Laser alignment of N-bromodimethylamine at 20 GW/cm²

Treat N-bromodimethylamine (SMILES CN(C)Br) as a rigid rotor with polarizabilities 11.13, 8.56 and 7.43 Å³ along its principal axes of inertia a, b and c (B3LYP/def2-SVPD), in a linearly polarized, nonresonant laser. With no angular momentum about the polarization, a state is a function of the polarization's direction n = (x, y, z) in that frame. In GHz, with L = −i n×∇ on the unit sphere, rounded rotational constants, a coupling of 0.3163 per Å³·GW/cm² and an isotropic shift dropped,

H = 8.95 L_x² + 3.04 L_y² + 2.4 L_z² − 23.4x² − 7.1y².

Ignoring nuclear spin, bound the ground level E, the distance δ to the lowest level that is odd under n → −n, and the alignment ⟨x²⟩. All claims are about this model, not about experiment.

Bounds, including derived ones, are rounded outwards (lower ones down, upper ones up). Percentages come from the printed numbers.

Write X = x², Y = y² and Z = z², so that X + Y + Z = 1. Since ‖(iL_x − w·yz)ψ‖² ≥ 0, L_x² ≥ w(Z − Y) − w²YZ for any real w, and cyclically for the other axes. The choices w = (−0.18, 2.07, −1.98) give

8.95 L_x² ≥ −1.611(Z − Y) − 0.28998YZ,
3.04 L_y² ≥ 6.2928(X − Z) − 13.026096ZX,
2.4 L_z² ≥ −4.752(Y − X) − 9.40896XY,

so H ≥ U ≈ −12.355X − 10.241Y − 7.904Z − 0.29YZ − 13.026ZX − 9.409XY. A quadratic on a triangle is lowest at a corner, or at a stationary point of an edge or of the inside. The corners give −12.355, −10.241 and −7.904, and the stationary points −13.766 at (0.671, 0, 0.329) and −13.769 at (0.612, 0.388, 0). Hence E ≥ −13.77, where the potential alone gives −23.4.

The table shows what each square is worth, with the other w's optimized again. If the w's add to zero, U is the local energy of the exponential of a quadratic form, as in Barta's method. Slack is the distance to the best upper bound below, −12.60221625, relative to the zero-point energy 10.8.

choice | bound | slack
all three free | −13.77 | 11%
sum zero: (−0.15, 2.1, −1.95) | −13.78 | 11%
without 8.95 L_x² | −13.83 | 11%
without 3.04 L_y² | −16.39 | 35%
without 2.4 L_z² | −15.70 | 29%

Here the third free parameter gains almost nothing over Barta's form.

From above, |x|² has ⟨x²⟩ = 5/7 and energy 5.44·4/3 − 23.4·5/7 − 7.1/7, so E ≤ −10.47, too high by 20% of the zero-point energy. To converge, keep the spherical harmonics of one parity up to degree J (Ritz's upper bound), and among the rest replace the potential by −23.4. That lowers H and leaves only degree J + 2 coupled, while higher degrees lie above 2.4(J + 4)(J + 5) − 23.4.

J (even, odd) | E | odd level | δ | time
0, 1 | [−14.8, −10.1] | [−11.4, −10.0] | [−1.3, 4.8] | 10 ms
2, 3 | [−12.618, −12.534] | [−10.941, −10.929] | [1.593, 1.689] | 10 ms
4, 5 | [−12.60225, −12.60192] | [−10.939344, −10.939321] | [1.66257, 1.66293] | 20 ms
6, 7 | [−12.60221661, −12.60221625] | [−10.939342377, −10.939342361] | [1.66287, 1.66288] | 20 ms

This passes the three squares at J = 2. Without the laser δ would be 5.44, so it is now 0.31 of that. E is concave in the coefficient 23.4 of −x², with slope −⟨x²⟩. It is at least −12.48754 at 23.2 and −12.71734 at 23.6, and at most −12.60221 midway. So (−12.48754 + 12.60221)/0.2 ≤ ⟨x²⟩ ≤ (−12.60221 + 12.71734)/0.2, and the a axis of N-bromodimethylamine has 0.5733 ≤ ⟨x²⟩ ≤ 0.5757. The last Ritz state has means (0.575, 0.22, 0.206) for (X, Y, Z), uncertified.

Gaps and ratios use the printed bounds unless stated. Intermediate decimals and uncertified values are each rounded from full precision.